Partition function of an Ising antiferromagnet on the Chvátal graph

Spins σ = ±1 on sites a to l have H = −ΣJσσ′ over 24 bonds.
J = −1: ab, ae, ag, aj, bc, bf, bh, cd, cg, ci, de, dh, dj, ef, ei, fk, fl, gk, gl, hi, hl, ik, jk, jl
Bound ln Z at kT = 1.

Bounds are rounded outwards (lower ones down, upper ones up), and the gaps between them come from the printed numbers.

As a trial state, keep only the tree aj, bc, ci, de, dh, dj, fk, gk, gl, hi, jl. Correlations multiply along it, with t = tanh(1) = 0.76159, so the other bonds' J⟨σσ⟩ are: ab via jdhic, −t⁶; ae via jd, t³; ag via jl, t³; bf via cihdjlgk, t⁹; bh via ci, t³; cd via ih, t³; cg via ihdjl, −t⁶; ef via djlgk, −t⁶; ei via dh, t³; fl via kg, t³; hl via dj, t³; ik via hdjlg, −t⁶; jk via lg, t³. Gibbs–Bogoliubov adds (8t³ − 4t⁶ + t⁹)/T to 12 ln 2 + 11 ln cosh(1), so ln Z ≥ 15.928. Retuning the tree's correlations gives 17.470, with dj moving most, to −0.03.

If a random tree contains each bond with probability ρ, then H is the mean of tree models with couplings J/ρ, and convexity bounds ln Z from above. With the three trees
ab, ag, ci, de, dj, ef, ei, fk, gk, hl, jl
ab, ae, aj, bc, bf, bh, cg, ci, dh, fl, jk
ag, bf, cd, de, dh, fk, gl, hi, ik, jk, jl
equally likely, ln Z ≤ 12 ln 2 + 6 ln cosh(3/2) + 5 ln cosh(3) ≤ 24.998. Over all 423,360 spanning trees, ρ is the effective resistance: 19/42 on ci, dh, gk, jl; about 0.46 on ag, aj, bc, bh, de, ei, fk, fl; 16/35 on cd, gl, hi, jk; 155/336 on ab, ae, bf, ef; 261/560 on cg, dj, hl, ik. The unrounded values give 24.833.

Any n sites can hold Σρ ≤ n − 1, and within that limit the best ρ evens out |J|/ρ. The densest part is the whole graph, with Σ|J| = 24 for eleven tree bonds. So ln Z ≤ 12 ln 2 + 11 ln cosh(24/11) ≤ 24.833, whatever the signs.

Splitting Z by the relative signs of some spins merges them into one, which feels the sum of their fields. Each line bounds one branch's ln Z with its own best ρ, after any constant ΣJσσ′/T among the merged spins.
c = h: field −2b − 2d − g − 2i − l; 11 ln 2 + 10 ln cosh(12/5) ≤ 24.776
c = −h: field −g + l; 11 ln 2 + 10 ln cosh(9/5) ≤ 18.963
c = h = g: field −a − 2b − 2d − 2i − k − 2l; −1 + 10 ln 2 + 9 ln cosh(23/9) ≤ 22.7473
c = h = −g: field a − 2b − 2d − 2i + k; 1 + 10 ln 2 + 8 ln cosh(19/8) + ln cosh(2) ≤ 22.7803
c = −h = g: field −a − k; −1 + 10 ln 2 + 9 ln cosh(5/3) ≤ 15.0087
c = −h = −g: field a + k + 2l; 1 + 10 ln 2 + ln cosh(2) + 8 ln cosh(15/8) ≤ 18.8973
c = h = g = j: field −2a − 2b − 3d − 2i − 2k − 3l; −1 + 9 ln 2 + 2 ln cosh(3) + 6 ln cosh(17/6) ≤ 22.719
c = h = g = −j: field −2b − d − 2i − l; −1 + 9 ln 2 + 2 ln cosh(2) + 6 ln cosh(11/6) ≤ 14.881
c = h = −g = j: field −2b − 3d − 2i − l; 1 + 9 ln 2 + ln cosh(3) + 7 ln cosh(2) ≤ 18.823
c = h = −g = −j: field 2a − 2b − d − 2i + 2k + l; 1 + 9 ln 2 + 6 ln cosh(5/2) + 2 ln cosh(2) ≤ 20.770
c = −h = g = j: field −2a − d − 2k − l; −1 + 9 ln 2 + 2 ln cosh(2) + 6 ln cosh(11/6) ≤ 14.881
c = −h = g = −j: field d + l; −1 + 9 ln 2 + 5 ln cosh(7/5) + 3 ln cosh(4/3) ≤ 11.190
c = −h = −g = j: field −d + l; 1 + 9 ln 2 + 5 ln cosh(7/5) + 3 ln cosh(4/3) ≤ 13.190
c = −h = −g = −j: field 2a + d + 2k + 3l; 1 + 9 ln 2 + ln cosh(3) + 7 ln cosh(2) ≤ 18.823
The table sums Z over these branches and those of further splits, giving each its own retuned tree for the lower bound. The spins are picked greedily for the upper bound, in an untimed search. Gaps are relative to ln Z − 12 ln 2, which by enumeration is 9.477.
spins merged | ln Z ≥ | ln Z ≤ | gap | time
ch | 17.522 | 24.779 | 77% | 0.1 s
chg | 17.578 | 23.468 | 62% | 0.2 s
chgj | 17.607 | 22.888 | 56% | 0.4 s
chgji | 17.641 | 21.640 | 42% | 0.6 s
chgjia | 17.688 | 19.786 | 22% | 0.9 s
chgjiaf | 17.772 | 18.135 | 3.8% | 1 s
chgjiafd | 17.794 | 17.795 | 0.011% | 0.2 s

Of 17 rings of 4 bonds, none is frustrated; of 44 rings of 5 bonds, all are frustrated. Enumeration gives the levels −16 (×4), −12 (×104), −8 (×318), −4 (×864), … and ln Z = 17.795. Bethe's choice ρ = 1 gives 18.729, which the bounds already show to be too high. At other temperatures, without branching, ln Z is bounded as follows.
T | tree ≥ | exact | reweighted ≤
4 | 8.69 | 9.09 | 9.88
2 | 10.40 | 11.28 | 13.87
1/2 | 33.38 | 33.39 | 48.70
1/4 | 65.38 | 65.39 | 96.70